Heat-bath dynamics of the paths of a 3-state Markov chain

A doubly infinite sequence of the letters a, b, c is a stationary Markov chain, whose transition matrix is [[1,1,1], [1,0,2], [1,2,0]]/3. At rate 1 each site is redrawn given all the others. Bound the generator's gap Δ in equilibrium.

All bounds are rounded outwards (lower ones down, upper ones up). The percentage width comes from the printed bounds, as does the percentage after “at least”, which is rounded down.

Minus the generator is H = Σhᵢ, with projectors hᵢ = 1 − (conditional average over site i). In each context, with a dot for that site, the odds of a:b:c are
1:1:1 in a·a
1:0:2 in a·b b·a
1:2:0 in a·c c·a
1:0:4 in b·b
1:4:0 in c·c
Elsewhere its value is forced.
The moves connect all fillings of 2 or more sites, so only constants are invariant.

Path coupling gives Δ ≥ κ if a one-site difference between two copies always heals faster, by κ, than it spreads. The same update rule extends to forbidden configurations, so the copies may pass through those. The difference heals at rate 1, and spreads at the total variation by which it shifts a neighbour's law. When the site beyond is a, b, c, that is:
difference | either side | worst total
a/b | 1/3, 2/15, 2/3 | 4/3
a/c | 1/3, 2/3, 2/15 | 4/3
b/c | 2/3, 4/5, 4/5 | 8/5
So κ = 1 − 8/5 = −3/5, which fails.

On 2 free sites (in parentheses) between fixed ones, the nonzero blocks of H are
a(aa,ab,ac,ba,bc,ca,cb)a: [[4,−1,−1,−1,0,−1,0], [−1,4,−1,0,0,0,−2], [−1,−1,4,0,−2,0,0], [−1,0,0,4,−2,−1,0], [0,0,−1,−1,2,0,0], [−1,0,0,−1,0,4,−2], [0,−1,0,0,0,−1,2]]/3, eigenvalues 0, 1/3, 1 (×2), 5/3, 2 (×2)
a(aa,ac,ba,bc,ca)b (and 3 more with this spectrum): [[20,−10,−5,0,−5], [−5,15,0,−10,0], [−5,0,22,−12,−5], [0,−5,−3,8,0], [−5,0,−5,0,10]]/15, characteristic polynomial x(x − 1)(x − 2)(15x² − 30x + 11), eigenvalues 0, (15 − 2√15)/15, 1, (15 + 2√15)/15, 2
b(aa,ac,ca)b (and 1 more with this spectrum): [[4,−2,−2], [−1,1,0], [−1,0,1]]/3, eigenvalues 0, 1/3, 5/3
b(aa,ab,ca,cb)c (and 1 more with this spectrum): [[20,−10,−10,0], [−5,17,0,−12], [−5,0,17,−12], [0,−3,−3,6]]/15, eigenvalues 0, 13/15, 17/15, 2

A short certificate, checked exactly, is M = 0.18{h₁,h₂} + 0.65{h₂,h₃} + 0.17{h₃,h₄} + 0.5{h₁,h₃} + 0.5{h₂,h₄} + {h₁,h₄} + ΣᵢΣ_P aᵢ(P) Pᵢ ≥ 0, where h = ΣP, with one projector P for each context:
context | a₁, a₂, a₃, a₄ | 1 − Σa
a·a | 0.13, 0.35, 0.36, 0.14 | 0.02
a·b, a·c | −0.02, 0.28, 0.55, 0.17 | 0.02
b·a, c·a | 0.16, 0.55, 0.3, −0.03 | 0.02
b·b, c·c | 0, 0.5, 0.5, −0.02 | 0.02
The anticommutators have total weight 1 at each distance up to 3, as in H², and farther terms commute and have products ≥ 0. So the translates of M add up to at most H² − 0.02H, and Δ ≥ 0.02.

The transfer matrix on a, b, c is [[1,1,1], [1,0,2], [1,2,0]]/3. From (3x + 2)x(x − 1) = 0 its top eigenvalue is 1, with eigenvector (1, 1, 1). So P(aa) = 1/9, P(ab) = 1/9, P(ac) = 1/9, P(ba) = 1/9, P(bc) = 2/9, P(ca) = 1/9, P(cb) = 2/9.

Upper bounds. A test function Σₓe^(ikx)uₓ gives Δ ≤ f/S, its Dirichlet form over its variance, per site. Below, [w] is 1 where the string w occurs and 0 elsewhere. For u = [b] − [c] at k = π, f sums probability × rate × |change|² over one direction of each move that contributes: a(b→a) 1/9 × 1/3 × 1; a(c→a) 1/9 × 1/3 × 1; a(c→b)a 1/27 × 1/3 × 4; b(c→a)a 2/27 × 1/3 × 1; b(c→a)b 4/27 × 1/5 × 1; c(b→a)a 2/27 × 1/3 × 1; c(b→a)c 4/27 × 1/5 × 1. S is the Fourier sum of the covariances at all distances. The best few distinct bounds from each length of string, with k the best multiple of π/2 or π/3 for each u:
u | mean | covariance at distance 0, 1, … | k | S | f | Δ ≤
[a] | 1/3 | 2/9, 0, 0 | 0 | 2/9 | 74/405 | 37/45
[b] | 1/3 | 2/9, −1/9, 2/27 | π | 8/9 | 14/135 | 7/60
[a] − [b] | 0 | 2/3, −1/9, 2/27 | π | 4/3 | 38/81 | 19/54
[b] − [c] | 0 | 2/3, −4/9, 8/27 | π | 10/3 | 94/405 | 47/675
[ab] | 1/9 | 8/81, −1/81, 0 | π | 10/81 | 14/135 | 21/25
[bc] | 2/9 | 14/81, −4/81, 4/81 | π | 46/81 | 44/405 | 22/115
[bac] | 1/27 | 26/729, −1/729, −1/729 | 2π/3 | 208/5103 | 25/729 | 175/208
[bcb] | 4/27 | 92/729, −16/729, 32/729 | π | 284/729 | 52/405 | 117/355
Optimizing u on 2, 3, 4, 5, 6 sites (4, 10, 24, 58, 140 parameters, 0.1 s) gives Δ ≤ 0.0674, 0.0619, 0.0613, 0.0611, 0.0611 at k = π.

Lower bounds. Let εₘ be the least nonzero level of m consecutive terms with the worst fixed boundary. Terms more than 1 apart commute, so their products are ≥ 0, and ‖h‖ ≤ 1. Squaring the block and adding its translates, as Knabe did, then gives Δ ≥ (mεₘ − 1)/(m − 1), which no length below makes positive. More flexibly, a semidefinite program makes Σᵢⱼhᵢhⱼ/(m − |i − j|) − γΣhᵢ/m + Y⊗1 − 1⊗Y ≥ 0 on the block, where Y acts on the excited states of m − 1 terms, within each class of strings that they connect. Over all translates Y cancels and only distant products are missing, so H² ≥ γH and Δ ≥ γ.
m | largest matrix | εₘ ≥ | that boundary | unknowns in Y | γ | seconds
2 | 7 | 1/3 | a…a | 9 | fails (≈ −0.33) | 0.02
3 | 17 | 0.1978 | a…a | 79 | fails (≈ −0.017) | 0.04
4 | 41 | 0.1464 | a…a | 528 | 0.0470 | 0.2
5 | 99 | 0.1210 | a…a | 3244 | 0.0578 | 9.7
6 | 239 | 0.1061 | a…a | – | not run | 0.1

What mattered at m = 4. Each version of that inequality is limited by a worst block state (uncertified), whose products at distance 0, 1, … add up to about the best γ, in units of its energy. With Y = 0 it has 15, 35, 35, 15% of its energy on successive terms, whereas Y forces equal shares.
version | % of its energy in the leading contexts | products by distance | γ
Y = 0 | a·a: 49, a·b: 10, a·c: 10, b·a: 10, the rest: 22 (100% in all before rounding) | 1.000, −1.167, 0.051, 0.002 | none
no products beyond distance 1 | a·a: 44, a·b: 12, a·c: 12, b·a: 12, the rest: 20 | 1.000, −1.111 | none
full | a·a: 40.6, a·b: 11.4, a·c: 11.4, b·a: 11.4, the rest: 25.2 | 1.0000, −0.9796, 0.0254, 0.0012 | 0.0470

So 0.0578 ≤ Δ ≤ 0.0611, a width of 5.4% of the upper bound. The level ε₆ exceeds Δ by at least 73%.